Diamagnetism and the Landau bound combined

(a) A particle in the plane has H = Π² + V, where Π = p − A and ħ = 2m = 1. The field curl A is B = 4, and V = 4r² − r/2. Enclose its lowest energy E₀ over all angular momenta.
(b) As in (a), with V = 4r² − r.

Bounds are rounded outwards (lower ones down, upper ones up). Gaps and percentages come from the rounded numbers as printed.

(a) As [Π₁, Π₂] = iB, Π² − B is a square. By the diamagnetic inequality also Π² ≥ div W − W² for any radial field W, with div W = W′ + W/r. Mixing them in shares θ and 1 − θ gives H ≥ U = V + θB + (1 − θ)(div W − W²).

θ = 1 has U = 4r² − r/2 + 4, and
  U − 255/64 = 4r² − r/2 + 1/64 = 4(r − 1/16)² ≥ 0
so E₀ ≥ 255/64 > 3.9843.

θ = 0 with W = 9r/5 has
  U = 4r² − r/2 + (18/5 − 81r²/25) = 19r²/25 − r/2 + 18/5
  U − 7/2 = 19r²/25 − r/2 + 1/10 = (5/8)(r − 2/5)² + 27r²/200 ≥ 0
so E₀ ≥ 7/2 = 3.5.

θ = 3/4 with W = 7r/2 has
  U = 4r² − r/2 + (3/4)·4 + (1/4)(7 − 49r²/4) = 15r²/16 − r/2 + 19/4
  U − 281/60 = 15r²/16 − r/2 + 1/15 = (15/16)(r − 4/15)² ≥ 0
so E₀ ≥ 281/60 > 4.6833.

Upper bound. Take A azimuthal, of size 2r. Radial states see the potential 8r² − r/2. The state ψ = e^(−a²r²/2) has ⟨rⁿ⁺²⟩/⟨rⁿ⟩ = (n + 2)/(2a²) and ⟨r⟩ = √π/(2a), and kinetic energy a². So ⟨H⟩ = a² + 8/a² − √π/(4a), which has a minimum near a = 1.66, and a = 5/3 gives E₀ ≤ 25/9 + 72/25 − 3√π/20 < 5.3920.

So 4.6833 ≤ E₀ ≤ 5.3920, a gap of 17% of ⟨Π²⟩ (4.21). Numerically (uncertified) E₀ ≈ 5.39176. On the same scale the lower bounds 3.9843, 3.5000 and 4.6833 miss it by 33%, 45% and 17%, and the upper by 0.0057%.

(b) θ = 1 has U = 4r² − r + 4, and
  U − 63/16 = 4r² − r + 1/16 = 4(r − 1/8)² ≥ 0
so E₀ ≥ 63/16 = 3.9375.

θ = 0 with W = 5r/3 has
  U = 4r² − r + (10/3 − 25r²/9) = 11r²/9 − r + 10/3
  U − 25/8 = 11r²/9 − r + 5/24 = (6/5)(r − 5/12)² + r²/45 ≥ 0
so E₀ ≥ 25/8 = 3.125.

θ = 3/4 with W = 7r/2 has
  U = 4r² − r + (3/4)·4 + (1/4)(7 − 49r²/4) = 15r²/16 − r + 19/4
  U − 269/60 = 15r²/16 − r + 4/15 = (15/16)(r − 8/15)² ≥ 0
so E₀ ≥ 269/60 > 4.4833.

Upper bound. Take A azimuthal, of size 2r. Radial states see the potential 8r² − r. The state ψ = e^(−a²r²/2) has ⟨rⁿ⁺²⟩/⟨rⁿ⟩ = (n + 2)/(2a²) and ⟨r⟩ = √π/(2a), and kinetic energy a². So ⟨H⟩ = a² + 8/a² − √π/(2a), which has a minimum near a = 1.64, and a = 5/3 gives E₀ ≤ 25/9 + 72/25 − 3√π/10 < 5.1261.

So 4.4833 ≤ E₀ ≤ 5.1261, a gap of 15% of ⟨Π²⟩ (4.18). Numerically (uncertified) E₀ ≈ 5.12336. On the same scale the lower bounds 3.9375, 3.1250 and 4.4833 miss it by 28%, 48% and 15%, and the upper by 0.066%.